The lowest energy per electron in the pair-hopping model on a two-dimensional net with hexagons and four sites per cell

Spin-½ electrons move on an infinite two-dimensional lattice with sites A, B, C and D in each cell. Each cell's bonds, with the far end's cell offset in brackets, are of four types:
  α: A–D, D–A(1,1)
  β: B–C, C–B(1,1)
  γ: C–D
  δ: B–C(0,1)
Coordination numbers are 2 for A, 3 for B and D, and 4 for C.

  H = Σ_bonds [−t T_ij − W P_ij],

with T_ij = Σ_σ (c†_iσ c_jσ + h.c.), n_i = n_i↑ + n_i↓ and P_ij = c†_i↑ c†_i↓ c_j↓ c_j↑ + h.c. Here t = 1 and W = −2. What is the least x = x_c for which H + xN ≥ 0 at every electron number N? Then −x_c is the infimum of the energy per electron.

Bounds are rounded outwards (lower ones down, upper ones up), and Lanczos's values of Δ up. Percentages come from the printed bounds.

A lower bound on x_c. A pair of energy Δ shows that x_c ≥ −Δ/2. At wave vector k the one-electron levels solve ε⁴ − (6 + 2 cos k₂ + 4 cos(k₁ + k₂) + 2 cos(k₁ + 2k₂))ε² + 8 + 2 cos k₁ + 6 cos k₂ + 10 cos(k₁ + k₂) + 6 cos(k₁ + 2k₂) + 2 cos(2k₁ + 2k₂) + 2 cos(2k₁ + 3k₂) = 0. Apply c†_A↑ c†_A↓ − 3 c†_B↑ c†_B↓ + 3 c†_C↑ c†_C↓ − c†_D↑ c†_D↓, summed over the cells R with phase exp(ik·R) at k = (0, 0), to the empty lattice. Lanczos's recursion from this state has the diagonal elements −6.4, 143/45, 2596/2853, ≈0.56342, ≈2.7881 and squared couplings 1.44, 1585/162, ≈8.1785, ≈16.597. Numbers marked ≈ are rounded from exact fractions, which the later steps use. Two vectors give Δ = −29/18 − √(185761/8100 + 1.44) ≤ −6.5480, and further ones −6.5706, −6.5753 and −6.5774.
A larger basis has every configuration, up to translation, that H reaches in a few steps from a pair within one site. With 152 of them, the lowest Δ is about −6.580 at k = (0, 0), −4.922 at (0, π/2), −4.778 at (0, π), −5.305 at (2π/3, −2π/3), −5.164 at (2π/3, 2π/3), −5.521 at (π, π/2) and −5.022 at (π, π). At k = (0, 0) the proved bounds are:
steps | configurations | x_c is at least
1 | 16 | 3.2833
2 | 42 | 3.2875
3 | 86 | 3.2892
4 | 152 | 3.2901
6 | 360 | 3.2910
9 | 852 | 3.2916
One electron at k = (0, 0) has energy at most −3.2566, so x_c ≥ 3.2566, which is no better.

An upper bound. Spread the terms of one cell of H + xN over equivalent places in a cluster operator h, or in several (I, II, …). The whole is then a positive sum of symmetric copies of these, so if the empty state is lowest in each, it is an exact ground state. The table has the least x for which this was proved, with each type of term's total shared equally and with the shares optimized. In equal sharing, each of several clusters counts once for every symmetric copy that it has per cell. Sites are named by position, so B10 is site B of cell (1,0).
row | sites | bonds | equal weights | optimized | excess over 3.2916 | seconds
(a) | C00 D00; A00 D00; B00 C00; B00 C01 | 1γ; 1α; 1β; 1δ | 3.499 | 3.345 | 1.6% | <0.1
(b) | A00 C00 D00; B00 C00 C01 | 1α 1γ; 1β 1δ | 4.085 | 3.326 | 1.0% | <0.1
(c) | A00 B00 C00 D00; B00 A01 C01 D01 | 1α 1β 1γ; 1α 1γ 1δ | 4.218 | 3.317 | 0.77% | 0.1
(d) | B00 B01 C01 D01; A00 C00 D00 A11 | 1β 1γ 1δ; 2α 1γ | 4.121 | 3.317 | 0.77% | 0.1
(e) | B00 A01 B01 C01 D01 | 1α 1β 1γ 1δ | 3.473 | 3.314 | 0.68% | <0.1
(f) | B00 A01 B01 C01 D01 A12 | 2α 1β 1γ 1δ | 3.470 | 3.309 | 0.53% | 0.2
(g) | B00 A01 B01 C01 D01 B12 | 1α 2β 1γ 1δ | 3.312 | 3.312 | 0.62% | 0.1
(h) | B00 C01 D01 A12 B12 C12 D12 | 2α 2β 2γ 1δ | 3.586 | 3.308 | 0.50% | 1
(i) | B00 A01 B01 C01 D01 A12 B12 | 2α 2β 1γ 1δ | 3.308 | 3.308 | 0.50% | 0.4

Row (a), with sites numbered from 1 as listed, has bonds γ 12 in I, α 12 in II, β 12 in III and δ 12 in IV. At x = 3.35, take
  h on I = −T_12 + 2 P_12 + 0.626 n_1 + 1.967 n_2.
  h on II = −2 T_12 + 4 P_12 + 3.35 n_1 + 1.383 n_2.
  h on III = −2 T_12 + 4 P_12 + 2.233 n_1 + 1.816 n_2.
  h on IV = −T_12 + 2 P_12 + 1.117 n_1 + 0.908 n_2.
With 1, 2, … electrons the lowest levels are all positive: about 0.09, 0.003, 2.69, 5.19 on I; 0.14, 0.008, 4.87, 9.47 on II; 0.01, 0.006, 4.06, 8.10 on III; 0.007, 0.004, 2.03, 4.05 on IV. So x_c ≤ 3.35. The table's 3.345 has a separate certificate, not shown, with less rounded coefficients.

Row (c) has bonds α 14, β 23, γ 34 in I and α 24, γ 34, δ 13 in II. At x = 3.32, take
  h on I = −1.331 T_14 − 2 T_23 − 0.666 T_34 + 2.661 P_14 + 4 P_23 + 1.333 P_34 + 2.208 n_1 + 2.213 n_2 + 2.212 n_3 + 2.21 n_4.
  h on II = −0.669 T_24 − 0.334 T_34 − T_13 + 1.339 P_24 + 0.667 P_34 + 2 P_13 + 1.112 n_2 + 1.107 n_1 + 1.108 n_3 + 1.11 n_4.
The levels are all positive: about 0.04, 0.003, 1.08, 2.00, 5.50, 8.84, 13.30, 17.69 on I; 0.02, 0.004, 0.55, 1.01, 2.77, 4.45, 6.68, 8.87 on II. So x_c ≤ 3.32. The table's 3.317 has a separate certificate.

Result: 3.2916 ≤ x_c ≤ 3.308. So no larger complex can lie more than 0.0164 per electron below the best of the trial states. The upper bound comes from row (h), by a separate certificate that is not shown.